The ground-state spin of Fe₈ as a sulfide-bridged singly bridged double cubane

Sites 1, 2, 3, 6, 7, 8 are Fe²⁺ (s = 2); sites 4, 5 are Fe³⁺ (s = 5/2). H = Σ J Sᵢ·Sⱼ over 13 bonds (model values, cm⁻¹):
J = 200 on 4–5
J = 150 on 1–4, 2–4, 3–4, 5–6, 5–7, 5–8
J = 100 on 1–2, 1–3, 2–3, 6–7, 6–8, 7–8
Without diagonalizing, which total spin from 0 to 17 has the least energy E(S)? M is the total Sᶻ.

Bounds are rounded outwards (lower ones down, upper ones up). Differences and the percentage come from the printed bounds.

Lieb–Mattis fails on the loop 1–2–3–1, with its 3 antiferromagnetic bonds. A best collinear state turns 2, 3, 5, 6 down and frustrates 1–4, 2–3, 5–6, 7–8, for an energy −8150 + 2×2300 = −3550 and |M| = 0.

S(A) sums the spins on the sites A, and a ⊗ b → c gives the sizes of two spins and of their sum. In a coupled state Sᵢ acts as gᵢS(A) (projection theorem), with g = 1 at first. Joining A to B adds the energy K times the product S(A)·S(B), where K = Σ J gᵢgⱼ over the bonds between them:
  Align S(1,5) to 9/2: g = 4/9 for s = 2 and 5/9 for s = 5/2.
  Align S(4,7) to 9/2: g = 4/9 for s = 2 and 5/9 for s = 5/2.
  S₂ with S₃, 2 ⊗ 2 → 1: product (2 − 6 − 6)/2 = −5, K = 100, energy −500; g scales by 1/2 and 1/2.
  S(1,5) with S(2,3), 9/2 ⊗ 1 → 11/2: product (35.75 − 24.75 − 2)/2 = 4.5, K = 2×100×(4/9)×(1/2) = 400/9, energy 200; g scales by (24.75 + 4.5)/35.75 = 9/11 and 2/11.
  S₆ with S₈, 2 ⊗ 2 → 1: product (2 − 6 − 6)/2 = −5, K = 100, energy −500; g scales by 1/2 and 1/2.
  S(1,2,3,5) with S(6,8), 11/2 ⊗ 1 → 9/2: product (24.75 − 35.75 − 2)/2 = −6.5, K = 2×150×(5/11)×(1/2) = 750/11, energy −4875/11; g scales by (35.75 − 6.5)/24.75 = 13/11 and −2/11.
  S(1,2,3,5,6,8) with S(4,7), 9/2 ⊗ 9/2 → 0: product (0 − 24.75 − 24.75)/2 = −24.75, K = 150×(52/121)×(5/9) + 2×150×(13/121)×(5/9) + 200×(65/121)×(5/9) + 150×(4/9)×(65/121) + 2×100×(−1/11)×(4/9) = 153700/1089, energy −38425/11.
So min E ≤ −2×500 + 200 − 4875/11 − 38425/11 = −52100/11, with S = 0. A matrix-product state certifies E(0) ≤ −4752.7. Any sector with a lower bound above that is out.

Split H − 350M into solvable pieces, whose minima add up to a lower bound. M′ is a piece's own M:
  25 S₄·S(1,5) is least at 5/2 ⊗ 9/2 → 2: 25×(−13.75) = −343.75; likewise S₄·S(2,5), S₄·S(3,5), S₅·S(4,6), S₅·S(4,7) and S₅·S(4,8)
  25 S₄·S(1,2,3,5) is least at 5/2 ⊗ 17/2 → 6: 25×(−23.75) = −593.75; likewise S₅·S(4,6,7,8)
  50 S(1,2,3,4)² − 350M′ is least at spin 5/2: 50×8.75 − 350×(5/2) = −437.5; likewise S(5,6,7,8)²
Bonds in several pieces get their full J: 100 + 2×25 = 150 on 1–4; 8×25 = 200 on 4–5 (and bonds equivalent by symmetry). The pieces' fields total 350 on every site. Subtract the squares' s(s+1) terms, 2675. The sum is −6×343.75 − 2×593.75 − 2×437.5 − 2675 = −6800, so at M = S, E(S) ≥ −6800 + 350S. That reaches −4752.7 at S ≈ 5.85, and excludes S ≥ 6.

A moment bound minimizes ⟨H⟩ requiring only ⟨O†O⟩ ≥ 0 for spin polynomials O of a given degree (at degree 3, scalars and vectors on connected sites), and that S² acts as S(S+1) in the moments used. Optimality adds two facts about a sector's lowest state: ⟨[H, Sᵢ·Sⱼ×Sₖ]⟩ = 0, and ⟨[O, [H, O]]⟩ ≥ 0 for O = Σ c Sᵢ·Sⱼ. Certified bounds on E(S) (costs are for S = 0), with a dash where one wasn't run:
S | multiplets | degree 1 (5 moments, <0.1 s) ≥ | degree 2 (37, <0.1 s) ≥ | + optimality (37, <0.1 s) ≥ | + degree 3 (111, 0.2 s) ≥ | trial ≤
0 | 1325 | −5518.8 | −4765.9 | −4765.9 | −4765.2 | −4752.7
1 | 3785 | −5471.7 | −4720.2 | −4720.0 | −4717.1 | −4713.2
2 | 5720 | −5377.6 | −4628.7 | – | – | –
3 | 6910 | −5236.5 | −4491.5 | – | – | –
4 | 7285 | −5048.2 | −4308.5 | – | – | –
5 | 6925 | −4812.9 | −4075.7 | – | – | –
The spins not listed are already excluded.

Degree 1 removes none; degree 2 removes S = 1 to 5. E(0) is enclosed to 12.5 cm⁻¹ (0.26% of 4752.7). So the ground state has S = 0, as the collinear state suggests. The lowest level of another spin lies between −4717.1 + 4752.7 = 35.6 and −4713.2 + 4765.2 = 52 cm⁻¹ higher.

Uncertified, symmetrized ⟨Sᵢ·Sⱼ⟩ at S = 0 in the last relaxation (trial state in brackets), for one bond of each symmetry class: −0.58 (−1.00) on 1–2, −3.37 (−3.05) on 1–4, −6.95 (−7.02) on 4–5.